Casimir inequalities for a spin-(1, 1, 1, ½) Heisenberg strip with four sites per cell

Each cell n ∈ ℤ has spins aₙ, bₙ, cₙ and dₙ of lengths 1, 1, 1 and ½ (ħ = 1), and

H = Σₙ [aₙ·cₙ + 2 (aₙ·dₙ + dₙ·cₙ₊₁ + bₙ·aₙ₊₁ + cₙ·bₙ₊₁)].

Bound the ground-state energy per cell, e, in exact rationals by adding angular momenta.

Bounds are rounded outwards (lower ones down, upper ones up), but a fraction's decimal after ≈ is rounded to the nearest. The gap and percentages come from the printed bounds, and the one after “at most” is rounded up.

Averaged over n, let x = ⟨aₙ·cₙ⟩, y = ⟨aₙ·dₙ + dₙ·cₙ₊₁⟩/2 and z = ⟨bₙ·aₙ₊₁ + cₙ·bₙ₊₁⟩/2, so that e = x + 4y + 4z. A block here is two groups of spins, with one coupling inside each and one between them. The pairs in a group of total length A add up to [A(A + 1) − Σs(s + 1)]/2, and groups of lengths A ≥ B have a scalar product in [−B(A + 1), AB]. A block's lowest level, averaged over its images under the lattice's symmetries, is a linear inequality on the means, and a linear program combines these.

Single bonds give x ≥ −2, y ≥ −1 and z ≥ −2, so e ≥ −2 − 4 − 8 = −14.

Blocks of three spins:
- c₁·(a₁ + b₂) ≥ −1×(2 + 1), so x + z ≥ −3 (the last optimum had −4).
- d₁·(a₁ + c₂) ≥ −½×(2 + 1), so y ≥ −3/4 (was −1).
- b₂·(c₁ + a₃) ≥ −1×(2 + 1), so z ≥ −3/2 (was −2).
Then e = (x + z) + 4y + 3z ≥ −3 − 3 − 9/2 = −21/2 = −10.5. An optimal point is x = −3/2, y = −3/4, z = −3/2.

Blocks of four spins:
- a₂·(b₁ + c₂ + d₂) ≥ −1×(5/2 + 1), so x + y + z ≥ −7/2 (was −15/4).
Then e = (x + y + z) + 3y + 3z ≥ −7/2 − 9/4 − 9/2 = −41/4 = −10.25. An optimal point is x = −5/4, y = −3/4, z = −3/2. Such blocks of five or six gain nothing in x, y and z alone.

All two-group blocks of up to six among seven consecutive spins (ordered a₁, b₁, c₁, d₁, a₂, …), with 15 unknowns, give e ≥ −10.0850 from 15 inequalities, a separate certificate that is not printed.

From above, take products of blocks in which two groups at full length are coupled to their least total spin. The projection theorem gives the moments, and a bond between blocks has their product. Periods of 1 and 2 cells were searched.
- Single spins, repeated every cell: point a₁, c₁ up and b₁, d₁ down. Then x = 1, y = −1/2 and z = −1, so e ≤ −5.
- Pairs, repeated every cell: couple b₁ with a₂ to a singlet, so that ⟨b₁·a₂⟩ = −2; couple c₂ with d₁ to total spin ½, pointing up, so that ⟨d₁·c₂⟩ = −1, ⟨cᶻ₂⟩ = 2/3 and ⟨dᶻ₁⟩ = −1/6. Then x = 0, y = (0 − 1)/2 = −1/2 and z = (−2 + 0)/2 = −1, so e ≤ −6.
- Up to five spins, repeated every cell: couple c₁ + a₃ (spin 2) with b₂ + d₃ (spin 3/2) to total spin ½, pointing up, so that, for example, ⟨c₁·b₂⟩ = −3/2, ⟨c₁·d₃⟩ = −3/4, ⟨cᶻ₁⟩ = 1/2, ⟨bᶻ₂⟩ = −1/3 and ⟨dᶻ₃⟩ = −1/6. Then x = 1/4, y = (−3/4 − 1/12)/2 = −5/12 and z = −3/2, so e ≤ −89/12 ≈ −7.4167.

Numerically, weighted clusters of 9 spins certify e ≥ −10.171 (0.2 s for the best cluster tried), and a matrix-product state of bond dimension 32 certifies e ≤ −9.081 (2 s). The gap between the rational bounds −10.0850 (from all two-group blocks) and −89/12 is 2.67, about 29% of |e| ≈ 9.081. By the numerical bounds, the rational lower bound's own error is at most 38% of that gap.

The matrix-product state has x = −0.784, y = −0.666 and z = −1.408 (uncertified). Its excess over −41/4, which includes its own error, is the sum of each inequality's slack times its multiplier:

inequality | slack | multiplier | product
x + y + z ≥ −7/2 | 0.642 | 1 | 0.642
y ≥ −3/4 | 0.084 | 3 | 0.252
z ≥ −3/2 | 0.092 | 3 | 0.276

These products, from the rounded means, add up to 1.170.

With coupling J on the y and z bonds, e = x + 2Jy + 2Jz. Leaving out the uncoupled pairs, the inequalities above give:

J | optimal x, y, z | e ≥
0 to 1/2 | −2, −1/2, −1 | −2 − 3J
1/2 to 4 | −5/4, −3/4, −3/2 | −5/4 − (9/2)J